Bound states of a waveguide link with two leads

· · A ·
· B C D
← E · ↓

The lettered columns are 1, 2 and 1 wide, and the rows, from the top, 1, 2 and 1 high. Each arrow continues its row or column to infinity. With hard walls, bound the eigenvalues λₙ of −∇² below the continuum.

Bounds are rounded outwards (lower ones down, upper ones up). Gaps and binding energies come from the printed numbers.

The leads are 1 wide, so the continuum's edge is π² = 9.869604. Cutting off the leads and separating these pieces, with Neumann conditions on all sides that aren't entirely wall, can only lower any level that lies below the edge:

piece | size | hard on | levels/π²
A | 2×1 | left, right, top | (1/2)² + (1/2)² = 1/2; too high: 1 + (1/2)² = 5/4
BCD | 4×2 | left, right | (1/4)² + 0 = 1/16; (1/2)² + 0 = 1/4; (1/4)² + (1/2)² = 5/16; (1/2)² + (1/2)² = 1/2; (3/4)² + 0 = 9/16; (3/4)² + (1/2)² = 13/16; too high: 1 + 0 = 1
E | 1×1 | right, bottom | (1/2)² + (1/2)² = 1/2; too high: (1/2)² + (3/2)² = 5/2

With eight values below 1, at most eight levels lie there. Hard walls around BCD (4×2, with 5/16, 1/2 and 13/16) prove at least three.

Cut each lead off. A hard wall at the cut raises the levels. A Robin wall with the coefficient κ = √(t − ε), where t is that lead's threshold, can only lower any level that lies below the energy ε. With ε at the edge, finite elements (Lehmann–Goerisch from below, Ritz from above) bracket the count:

lead kept, in widths | Robin levels ≥ | hard levels ≤ | count | time
0 | 2.238, 4.354, 5.477, 7.505, 8.232, 9.473, 10.82 | 2.278, 4.597, 5.697, 7.959, 9.739, 10.81 | 5 to 6 | 0.3 s
1/2 | 2.260, 4.486, 5.586, 7.722, 8.714, 9.630, 10.70 | 2.263, 4.507, 5.610, 7.813, 9.196, 10.25 | 5 to 6 | 0.3 s
3/2 | 2.261, 4.496, 5.597, 7.764, 8.882, 9.694, 10.41 | 2.262, 4.497, 5.599, 7.770, 8.948, 9.894 | 5 to 6 | 0.5 s

Putting ε at each level gives the lower bounds below, and trial tails that decay at the rate κ give the upper ones. Binding is the edge minus the upper bound.

n | κ | lower | upper | binding/edge | gap/binding
1 | 2.758 | 2.26123 | 2.26125 | 77.1% | 0.00026%
2 | 2.317 | 4.49667 | 4.49672 | 54.4% | 0.00093%
3 | 2.066 | 5.59787 | 5.59790 | 43.3% | 0.00070%
4 | 1.449 | 7.76709 | 7.76717 | 21.3% | 0.0038%
5 | 0.9778 | 8.91271 | 8.91311 | 9.69% | 0.042%
6 | 0.3429 | 9.75160 | 9.75195 | 1.19% | 0.30%

So exactly six levels lie below the edge, and the hard walls miss one. The maps give the trial probabilities in percent (uncertified), with the sign of ψ, or ± where both signs matter.

n = 1, with under 1% in the leads:
 ·  9  ·
 6 79  6
<1  ·  ·

n = 2, with under 1% in the leads:
  ·  ±1   ·
+25 ±49 −24
 +1   ·   ·

n = 3, with under 1% in the leads:
  · +36   ·
−11 ±41 −11
 −1   ·   ·

n = 4, with 2% in the leads:
  ·  −9   ·
−22 ±42 −20
 −5   ·   ·

n = 5, with 16% in the leads:
  ·  ±4   ·
±20 ±23 −12
+25   ·   ·

n = 6, with 42% in the leads:
  ·  ±6   ·
 ±6 ±19 ±19
 +8   ·   ·